The vorticity at which a superconducting disc nucleates in a uniform field

The linearized Ginzburg–Landau operator H = (−i∇ − A)² − 6r² acts on the continuum disc r < 1, with ∂ψ/∂r = 0 at r = 1. The field is B = 6, so A_φ = 3r. Which angular factor e^(imφ) has the lowest level E, and what is E?

Bounds are rounded outwards (lower ones down, upper ones up). Gaps come from the printed numbers.

The enclosed flux is Φ = 3r² quanta, and sector m has the potential (m − Φ)²/r² − 6r². Since 0 ≤ Φ ≤ 3, any m < 0 or m > 3 has a higher potential everywhere than the nearer of those two, and can't be lowest. Put x = r² and write the radial function as r^|m| f(x). For f > 0 obeying the boundary conditions, a sector's lowest level lies within the range of Hf/f (Barta). When its numerator and denominator are expanded in x^j(1 − x)^(n − j), with n the larger degree, Hf/f is a weighted mean of the ratios of their coefficients. Numerical solutions suggest separating the sectors at −0.72.

m = 1: Hf = −4x f″ − 8f′ − (6 − 3x)f, with f′(1) = −½f(1).
  f = 32 − 20x + 7x² − x³, f′ = −20 + 14x − 3x²,
  Hf/f = (−32 + 48x − 54x² + 27x³ − 3x⁴)/(32 − 20x + 7x² − x³).
The ratios are −32/32 ≈ −1.00, −80/108 ≈ −0.74, −102/139 ≈ −0.73, −65/81 ≈ −0.80, −14/18 ≈ −0.78, all below −0.72.

m = 0: Hf = −4x f″ − 4f′ + 3x f, with f′(1) = 0.
  f = 1, f′ = 0,
  Hf/f = 3x.
The ratios are 0/1 ≈ 0.00, 3/1 ≈ 3.00, all above −0.72.

m = 2: Hf = −4x f″ − 12f′ − (12 − 3x)f, with f′(1) = −f(1).
  f = 58 − 55x + 25x² − 7x³ + x⁴, f′ = −55 + 50x − 21x² + 4x³,
  Hf/f = (−36 + 34x − 45x² + 63x³ − 33x⁴ + 3x⁵)/(58 − 55x + 25x² − 7x³ + x⁴).
The ratios are −36/58 ≈ −0.621, −146/235 ≈ −0.621, −269/385 ≈ −0.699, −228/318 ≈ −0.717, −86/132 ≈ −0.652, −14/22 ≈ −0.636, all above −0.72.

m = 3: Hf = −4x f″ − 16f′ − (18 − 3x)f, with f′(1) = −(3/2)f(1).
  f = 7 − 8x + 4x² − x³, f′ = −8 + 8x − 3x²,
  Hf/f = (2 + 5x − 24x² + 30x³ − 3x⁴)/(7 − 8x + 4x² − x³).
The ratios are 2/7 ≈ 0.29, 13/20 ≈ 0.65, 3/22 ≈ 0.14, 5/11 ≈ 0.45, 10/2 ≈ 5.00, all above −0.72.

So the ground state has m = 1. Polynomials fitted to flatten Hf/f about the numerical energies, checked exactly, for it and for m = 2, which lies about 0.130 higher:
degree | E ≥ | E ≤ | m = 2 level ≥ | ≤ | E's gap/splitting | seconds
3 | −0.826 | −0.762 | −0.76 | −0.57 | 0.49 | 0.01
4 | −0.7956 | −0.7918 | −0.670 | −0.658 | 0.029 | 0.01
6 | −0.7936503 | −0.7936428 | −0.664149 | −0.664125 | 5.8e-5 | 0.01
8 | −0.7936465588 | −0.7936465514 | −0.664136885 | −0.664136859 | 5.7e-8 | 0.02

The candidate sectors' lowest levels are about 1.452 (m = 0), −0.794 (m = 1), −0.664 (m = 2) and 1.781 (m = 3). The commutator bound H ≥ B − 6r² would claim 0, which is false here: it omits a boundary term.

The lowest sector as B is scaled:
factor | m | lower | upper
0.3 | 0 | −2.7287 | −2.7286
0.55 | 1 | −1.9401 | −1.9400
0.85 | 1 | −1.4030 | −1.4029
1 | 1 | −0.7937 | −0.7936
1.1 | 2 | −0.6111 | −0.6110